Spin conditions in density-matrix bounds: SnCl, (11e, 8o)

The bond length is set to 2.39 Å. H is the Coulomb Hamiltonian of 11 electrons in the 8 natural orbitals of a ²B₂ CASSCF/def2-SVP (core potential on Sn) solution, with 14 inner orbitals (7 a₁, 1 a₂, 3 b₁, 3 b₂) kept full. This finite model is defined by its integrals in double precision, and its lower bounds say nothing about the continuum.

Orbitals (C2v labels; main atomic weights):
1 (a₁): Cl 3sσ
2 (b₂), 3 (b₁): Cl 3pπ
4 (a₁): σ; Cl 3p 67%, Sn 5s 23%
5 (a₁): σ*; Sn 5s 70%, Sn 5p 15%
6 (b₂), 7 (b₁): Sn 5pπ
8 (a₁): σ*; Sn 5p 59%, Cl 3p 17%, non-valence 15%

The determinant Φ with occupations |22222100⟩ and unpaired spins up lies at −672.7424 hartree. E is H's lowest doublet eigenvalue, in millihartree (mEh) from there, and −E will be called the correlation energy. How much does each way of imposing the spin tighten the lower bound, and can the bounds order the doublet and the quartet of this H?

Energy bounds are rounded outwards (lower ones down, upper ones up). The gaps and percentages that follow come from the printed numbers.

⟨H⟩ is linear in the one- and two-electron density matrices (the moments), so its minimum under conditions that every state obeys is a lower bound, here certified in interval arithmetic. The minimizing moments are called the optimum. With annihilators a, occupations n = a†a and their total N, ⟨B†B⟩ ≥ 0 for any linear combination B of monomials aa (D), a†a† (Q) or a†a (G). For aaa (T1) or a†aa (T2), the three-electron terms cancel in ⟨B†B + BB†⟩ ≥ 0. T2′ is ⟨B†B + CC†⟩ ≥ 0, where C is of type a†aa and B adds single annihilators to it.

Full CI (252 ²B₂ functions) gives a state Ψ with the leading weights |22222100⟩ 0.964, |22220120⟩ 0.014, |22202102⟩ 0.0042, |22112111⟩ 0.0030, |22121111⟩ 0.0026, |22211120⟩ 0.0026 and occupations 1.999, 1.997, 1.991, 1.982, 1.959, 1.003, 0.043, 0.026. Ψ proves E ≤ −29.757 and is numerically exact, so a lower bound's gap to that is its own slack. The lowest quartet (⁴A₂, led by |22221110⟩ 0.960, |22212110⟩ 0.012) is at most 110.041 and the lowest sextet (⁶B₂, led by |22121111⟩ 0.961, |22112111⟩ 0.020) is at most 446.3.

With only ⟨X(N − 11)⟩ = 0, for X = 1 or a†a, every spin is admitted. ⟨X(S_z − 1/2)⟩ = 0 admits every S ≥ 1/2. ⟨S²⟩ = 3/4 can also be put on spin-averaged moments. One can also fix ⟨S²⟩ together with any S_z of the doublet. In the top component, S_z = 1/2, which is Ψ's and has 6 ↑ and 5 ↓ electrons, ⟨S₋S₊⟩ = 3/4 − 1/2×3/2 = 0, so ⟨XS₊⟩ = 0 as well.

Lower bounds on E, with gaps over the correlation energy (– was not run):
imposed | moments | DQG | DQG+T1 | DQG+T1+T2′ | seconds | ⟨S²⟩ at DQG
no spin | 352 | −34.36 (15%) | −31.688 (6.5%) | −29.884 (0.43%) | 0.1/0.2/1.7 | 0.81
S², averaged | 352 | −33.69 (13%) | −31.649 (6.4%) | −29.883 (0.42%) | 0.1/0.2/1.5 | 0.75
S_z = 1/2 alone | 876 | −31.98 (7.5%) | −30.748 (3.3%) | – | 0.6/1.1 | 0.77
S², S_z = 1/2, S₊ | 876 | −31.706 (6.5%) | −30.703 (3.2%) | −29.788 (0.10%) | 0.7/1.1/8.1 | 0.75

The top component closes 50% of the averaged DQG gap.

With S_z = 1/2 alone, the DQG optimum breaks ⟨XS₊⟩ = 0 for X = a†₆↓a₆↑.
term of XS₊ | Ψ | that optimum
a†₁↑a†₆↓a₆↑a₁↓ | 0.000 | 0.000
a†₂↑a†₆↓a₆↑a₂↓ | 0.000 | 0.000
a†₃↑a†₆↓a₆↑a₃↓ | 0.000 | −0.001
a†₄↑a†₆↓a₆↑a₄↓ | 0.000 | 0.000
a†₅↑a†₆↓a₆↑a₅↓ | 0.000 | 0.001
n₆↓ − n₆↑n₆↓ | 0.001 | 0.005
a†₆↓a†₇↑a₇↓a₆↑ | 0.000 | 0.003
a†₆↓a†₈↑a₈↓a₆↑ | 0.000 | −0.001
sum | 0.001 (0 before rounding) | 0.007

Even in the top component, the DQG optimum violates T1, for example on orbitals 4 [σ] and 5, 8 [σ*]. Take B₁ = a₈↓a₄↓a₄↑ and B₂ = a₈↓a₅↓a₄↑ (braces are anticommutators).
rounded mean of | Ψ | DQG
{B₁†, B₁} = n₄↑n₄↓n₈↓ + (1−n₄↑)(1−n₄↓)(1−n₈↓) = 1 − n₄↑ − n₄↓ − n₈↓ + n₄↑n₄↓ + n₄↑n₈↓ + n₄↓n₈↓ | 0.0051 | 0.0044
{B₂†, B₂} = n₄↑n₅↓n₈↓ + (1−n₄↑)(1−n₅↓)(1−n₈↓) | 0.0044 | 0.0015
{B₁†, B₂} = [n₄↑n₈↓ − (1−n₄↑)(1−n₈↓)]a†₄↓a₅↓ = −(1 − n₄↑ − n₈↓)a†₄↓a₅↓ | −0.0036 | −0.0037
In the last column the cross term's size exceeds the Cauchy–Schwarz limit √(0.0044×0.0015) = 0.0026. For B = B₁ + B₂, ⟨B†B + BB†⟩ = 0.0044 + 0.0015 − 2×0.0037 = −0.0015, against 0.0023 in Ψ. Alone, this 2×2 block gives E ≥ −31.685, closing 1.1% of the gap.

There too, the DQG optimum violates T2, for example on orbitals 4 [σ] and 5, 8 [σ*]. Take B₁ = a†₈↓a₈↑a₄↑ and B₂ = a†₈↓a₈↑a₅↑.
rounded mean of | Ψ | DQG
{B₁†, B₁} = n₄↑n₈↑(1−n₈↓) + (1−n₄↑)(1−n₈↑)n₈↓ = n₈↓ + n₄↑n₈↑ − n₄↑n₈↓ − n₈↑n₈↓ | 0.0023 | 0.0021
{B₂†, B₂} = n₅↑n₈↑(1−n₈↓) + (1−n₅↑)(1−n₈↑)n₈↓ | 0.0028 | 0.0012
{B₁†, B₂} = [n₈↑(1−n₈↓) − (1−n₈↑)n₈↓]a†₄↑a₅↑ = (n₈↑ − n₈↓)a†₄↑a₅↑ | −0.0021 | −0.0028
In the last column the cross term's size exceeds the Cauchy–Schwarz limit √(0.0021×0.0012) = 0.0016. For B = B₁ + B₂, ⟨B†B + BB†⟩ = 0.0021 + 0.0012 − 2×0.0028 = −0.0023, against 0.0009 in Ψ. Alone, this 2×2 block gives E ≥ −31.686, closing 1.0% of the gap.

With averaged moments, the DQG optimum violates T1, for example on orbitals 5 [σ*] and 6, 7 [Sn 5pπ]. For B = a₇↑a₆↓a₅↑, {B†, B} = n₅↑n₆↓n₇↑ + (1−n₅↑)(1−n₆↓)(1−n₇↑) = 1 − n₅↑ − n₆↓ − n₇↑ + n₅↑n₆↓ + n₅↑n₇↑ + n₆↓n₇↑ has the mean 0.005 in the averaged Ψ, but −0.003 in that optimum.

The quartet is bounded with averaged moments and ⟨S²⟩ = 15/4. With the top component's bounds and the two trial energies, that encloses its height above the doublet.
conditions | quartet ≥ | at least | at most
DQG | 101.61 | 101.61 − (−29.757) = 131.367 | 110.041 − (−31.706) = 141.747
DQG+T1 | 106.74 | 106.74 − (−29.757) = 136.497 | 110.041 − (−30.703) = 140.744
DQG+T1+T2′ | 109.115 | 109.115 − (−29.757) = 138.872 | 110.041 − (−29.788) = 139.829
DQG proves that the doublet is the lower of the two in these orbitals, and the last rung pins the splitting to a width of 0.957, or 0.68% of the trial energies' difference.